Charge transfer with three strictly correlated electrons on 7 sites of a body-centred cubic lattice

A finite lattice model has three electrons, at most one per site. With coordinates in units of 1/√3, the sites are A (0,1,0), B (0,3,0), C (3,0,1), D (1,2,1), E (3,2,1), F (2,1,2), G (3,2,3). The Coulomb pair energy 36/r is rounded to w = 36, 31, 22, 19, 18, 14 at squared distances r² = 1, 4/3, 8/3, 11/3, 4, 19/3. For 0 ≤ x ≤ 0.9 the mean occupations are ρ = A 0.9 − x, B 0.9 − x, C 0.05 + x, D 0.5, E 0.3, F 0.35, G x. A plan is a mixture of configurations (lists of occupied sites) with these means, and V(x) is the least mean repulsion of any plan.

The pair energies are
   B  C  D  E  F  G
A 31 19 36 19 22 14
B    14 36 19 18 14
C       22 31 36 22
D          31 36 22
E             36 31
F                36

Lower bounds. For a potential u on the sites, let c be the least of repulsion minus summed u over the 35 configurations. Averaging over a plan gives V(x) ≥ c + Σ u_i ρ_i(x), a line of slope u_C + u_G − u_A − u_B. Each u below is optimal at the stated x, and a configuration that attains c is in brackets.
1. At x = 0, u = (31, 31, 0, 48, 14, 16, 0) has c = 103 − 110 = −7 (ABD) and Σuρ = 89.6 − 62x, so V ≥ 82.6 − 62x.
2. At x = 0.9, u = (4, 0, 30, 21, 39, 49, 30) has c = 77 − 92 = −15 (AEF) and Σuρ = 44.45 + 56x, so V ≥ 29.45 + 56x.
3. Lines 1 and 2 cross at x ≈ 0.45, where u = (10, 6, 4, 22, 12, 15, 0) has c = 71 − 31 = 40 (ABF) and Σuρ = 34.45 − 12x, so V ≥ 74.45 − 12x.
4. Lines 1 and 3 cross at x ≈ 0.16, where u = (12, 12, 0, 29, 14, 16, 0) has c = 69 − 38 = 31 (ABE) and Σuρ = 45.9 − 24x, so V ≥ 76.9 − 24x.
5. Lines 2 and 3 cross at x ≈ 0.66, where u = (4, 0, 29, 16, 34, 44, 26) has c = 77 − 82 = −5 (AEF) and Σuρ = 38.65 + 51x, so V ≥ 33.65 + 51x.
6. Lines 3 and 4 cross at x ≈ 0.20, where u = (12, 8, 4, 25, 14, 16, 0) has c = 69 − 34 = 35 (ABE) and Σuρ = 40.5 − 16x, so V ≥ 75.5 − 16x.
7. Lines 3 and 5 cross at x ≈ 0.65, where u = (10, 6, 7, 22, 12, 18, 0) has c = 71 − 34 = 37 (ABF) and Σuρ = 35.65 − 9x, so V ≥ 72.65 − 9x.
8. Lines 2 and 5 cross at x = 0.84, where u = (4, 0, 30, 17, 35, 45, 26) has c = 77 − 84 = −7 (AEF) and Σuρ = 39.85 + 52x, so V ≥ 32.85 + 52x.
9. Lines 3 and 6 cross at x ≈ 0.26, where u = (10.5, 6.5, 4, 22, 12.5, 14.5, 0) has c = 69 − 29.5 = 39.5 (ABE) and Σuρ = 35.325 − 13x, so V ≥ 74.825 − 13x.

Upper bounds. At both ends, and wherever the highest line changes, a plan attains it:
x = 0: 0.35 ABF + 0.3 ABD + 0.15 ABE + 0.1 ADE + 0.05 BCD + 0.05 BDE costs 0.35·71 + 0.3·103 + 0.15·69 + 0.1·86 + 0.05·72 + 0.05·86 = 82.6.
Lines 1 and 4, x = 5.7/38 = 0.15: 0.35 ABF + 0.2 BCD + 0.15 ABE + 0.15 ADE + 0.1 ADG + 0.05 BDG costs 0.35·71 + 0.2·72 + 0.15·69 + 0.15·86 + 0.1·72 + 0.05·72 = 73.3.
Lines 4 and 6, x = 1.4/8 = 0.175: 0.3 ABF + 0.225 BCD + 0.175 ADG + 0.15 ABE + 0.1 ADE + 0.05 BEF costs 0.3·71 + 0.225·72 + 0.175·72 + 0.15·69 + 0.1·86 + 0.05·73 = 72.7.
Lines 6 and 9, x = 0.675/3 = 0.225: 0.275 BCD + 0.225 ADG + 0.2 ABF + 0.15 ABE + 0.1 AEF + 0.05 BEF costs 0.275·72 + 0.225·72 + 0.2·71 + 0.15·69 + 0.1·77 + 0.05·73 = 71.9.
Lines 9 and 3, x = 0.375: 0.275 BCD + 0.25 AEF + 0.225 ADG + 0.15 BCG + 0.05 ABF + 0.05 BEF costs 0.275·72 + 0.25·77 + 0.225·72 + 0.15·50 + 0.05·71 + 0.05·73 = 69.95.
Lines 3 and 7, x = 1.8/3 = 0.6: 0.45 CDG + 0.25 AEF + 0.15 BCG + 0.05 ABF + 0.05 BCD + 0.05 BEF costs 0.45·66 + 0.25·77 + 0.15·50 + 0.05·71 + 0.05·72 + 0.05·73 = 67.25.
Lines 7 and 5, x = 39/60 = 0.65: 0.5 CDG + 0.25 AEF + 0.15 BCG + 0.05 BCF + 0.05 BEF costs 0.5·66 + 0.25·77 + 0.15·50 + 0.05·68 + 0.05·73 = 66.8.
Lines 5 and 8, x = 0.8: 0.5 CDG + 0.15 CEG + 0.15 CFG + 0.1 AEF + 0.05 BCF + 0.05 BEF costs 0.5·66 + 0.15·84 + 0.15·94 + 0.1·77 + 0.05·68 + 0.05·73 = 74.45.
Lines 8 and 2, x = 3.4/4 = 0.85: 0.5 CDG + 0.2 CFG + 0.15 CEG + 0.05 AEF + 0.05 BEF + 0.05 CEF costs 0.5·66 + 0.2·94 + 0.15·84 + 0.05·77 + 0.05·73 + 0.05·103 = 77.05.
x = 0.9: 0.5 CDG + 0.2 CFG + 0.15 CEG + 0.1 CEF + 0.05 EFG costs 0.5·66 + 0.2·94 + 0.15·84 + 0.1·103 + 0.05·103 = 79.85.
Mixing neighbouring plans attains it in between, so V is exact throughout. Its greatest sag below its end-to-end chord is 13.81, and relative to that the largest gap was 104% with 2 lines, 6.5% with 3 or 4, 1.7% with 5, 1.0% with 6 and 0.81% with 7 or 8.

At a kink two potentials are optimal, so their difference stops a combination of counts n from fluctuating:
x | slope | in every optimal plan
0.15 | −62 → −24 | n(ABD) = 2
0.175 | −24 → −16 | n(C) − n(BD) = −1
0.225 | −16 → −13 | n(CG) − n(D) = 0
0.375 | −13 → −12 | 2n(F) + n(CDG) = 2
0.6 | −12 → −9 | n(CF) = 1
0.65 | −9 → 51 | 8n(FG) + 7n(CE) = 15
0.8 | 51 → 52 | n(ABG) = 1
0.85 | 52 → 56 | n(ABC) = 1
For any bias b between −9 and 51, V(x) − bx is least at x = 0.65.